A moment hierarchy for spins 1 on a polyhedron of 6 quadrilaterals, 6 pentagons and 6 hexagons

All 29 sites have spin s = 1. H = Σ J Sᵢ·Sⱼ over 45 bonds:
J = 1 on the path 1–2–…–29, 1–8, 1–24, 2–6, 3–25, 4–13, 5–12, 7–10, 9–20, 9–22, 11–18, 12–17, 14–26, 15–27, 16–29, 19–29, 21–28, 23–26
It has 6.9×10¹³ states and 6 site symmetries. Enclose its ground-state energy E₀.

Bounds are rounded outwards (lower ones down, upper ones up). Gaps and percentages come from the printed bounds.

Luttinger–Tisza. As a matrix, J + diag(μ) ⪰ 0 for μ = 2.28 on {1,3,6,16,19,28}, 1.78 on {2,29}, 2.74 on {4,7,15,18,21,24}, 2.73 on {5,8,17,20,25,27}, 3.86 on {9,12,26} and 2.87 on {10,11,13,14,22,23}. Then H + ½Σ μSᵢ² is a sum of squares, and E₀ ≥ −½Σ μ s(s+1) = −½(6×2.28×2 + 2×1.78×2 + 6×2.74×2 + 6×2.73×2 + 3×3.86×2 + 6×2.87×2) ≥ −78.860. With s² instead, unentangled states have ⟨H⟩ ≥ −39.430.

Or split H into solvable pieces and their symmetry images, and add up the minima. S(A) sums the spins on the sites A:
  0.5 S₉·S(8,10,20,22) ≥ −0.5×1×(4 + 1) = −2.5; likewise S₁₂·S(5,11,13,17) and S₂₆·S(14,23,25,27)
  0.5 S₁·S(2,8,24) ≥ −0.5×1×(3 + 1) = −2 [6 images]
  0.5 S₂·S(1,3,6) ≥ −0.5×1×(3 + 1) = −2; likewise S₂₉·S(16,19,28)
  0.5 S₄·S(3,5,13) ≥ −0.5×1×(3 + 1) = −2 [6 images]
  0.5 S₅·S(4,6,12) ≥ −0.5×1×(3 + 1) = −2 [6 images]
  0.5 S₁₀·S(7,9,11) ≥ −0.5×1×(3 + 1) = −2 [6 images]
Pairs in several pieces get their full J: 2×0.5 = 1 on 1–2, 1–8, 1–24, 4–5, 4–13, 5–12, 9–10, 10–11 (and pairs equivalent by symmetry). So E₀ ≥ −3×2.5 − 6×2 − 2×2 − 6×2 − 6×2 − 6×2 = −59.5. Luttinger–Tisza's optimum would make 0.5 S₉·S(8,10,20,22) ≈ −3.9, below its minimum.

Singlets on 1–8, 3–25, 4–13, 5–12, 6–7, 9–20, 10–11, 14–26, 15–27, 16–17, 18–19, 21–22, 23–24, 28–29 give E₀ ≤ −14×2 = −28.

Matrix-product states of spin 0 keeping 10, 30, 100 and 300 multiplets (98 s) certify E₀ ≤ −47.293, −49.261, −50.012 and −50.176. From below, minimize ⟨H⟩ over moments that obey ⟨O†O⟩ ≥ 0 for O in a growing span of operators, and two commutator conditions that any ground state meets. Quadratics are Sᵢ·Sⱼ, Sᵢ×Sⱼ and the symmetric traceless tensors SᵢᵃSⱼᵇ (also with i = j). Gaps are relative to the best trial energy, −50.176:
  the identity and the 29 spins, which is Luttinger–Tisza with the best μ (75 moments, <0.1 s): E₀ ≥ −78.723, gap 57%
  + quadratics on the 45 bonds (844 moments, 0.5 s): E₀ ≥ −53.539, gap 6.7%
  + ⟨[H, Sᵢ·Sⱼ×Sₖ]⟩ = 0 on connected sites, where it needs no new moments (844 moments, 0.6 s): no gain at this precision
  + ⟨[O†, [H, O]]⟩ ≥ 0 on bonds (863 moments, 1 s): no gain at this precision
So −1.8462 ≤ E₀/29 ≤ −1.7302. Entanglement gains at least −39.43 + 50.176 = 10.746, and the enclosure's width, 3.363, is 31% of that.

The quadratics gain 25.184 in reaching −53.539. That bound falls to −58.083 (18% of the gain lost) without Sᵢ·Sⱼ, falls to −74.235 (82% of the gain lost) without Sᵢ×Sⱼ and barely changes without the tensors.

Uncertified mean ⟨Sᵢ·Sⱼ⟩ in the last relaxation (trial state in brackets), for 60 of the 406 pairs:
  distance 1: −1.083 (−0.914) on 6 pairs like 1–2, −1.177 (−1.100) on 6 pairs like 1–8, −1.139 (−1.048) on 6 pairs like 1–24, −1.214 (−1.158) on 6 pairs like 4–5, −1.310 (−1.281) on 6 pairs like 4–13, −1.214 (−1.169) on 6 pairs like 5–12, −1.161 (−1.103) on 6 pairs like 9–10
  distance 2: 0.224 (0.108) on 6 pairs like 1–3
  distance 3: −0.051 (−0.022) on 6 pairs like 1–4
  distance 4: 0.280 (0.240) on 6 pairs like 1–11
The pieces' gap of 19% arises as the trial state's unrounded correlations give 0.5 S₉·S(8,10,20,22) ≈ −2.27 against −2.5, 0.5 S₁·S(2,8,24) ≈ −1.53 against −2, 0.5 S₂·S(1,3,6) ≈ −1.37 against −2, 0.5 S₄·S(3,5,13) ≈ −1.74 against −2, 0.5 S₅·S(4,6,12) ≈ −1.71 against −2 and 0.5 S₁₀·S(7,9,11) ≈ −1.78 against −2.

With ⟨H⟩ at most the trial energy, quadratics and commutators certify that in any ground state ⟨Sᵢ·Sⱼ⟩, averaged over the 6 pairs like 1–2, is in [−1.376, −0.167], out of [−2, 1]. Likewise S(S+1) ≤ 106.2, so the total spin is at most 9.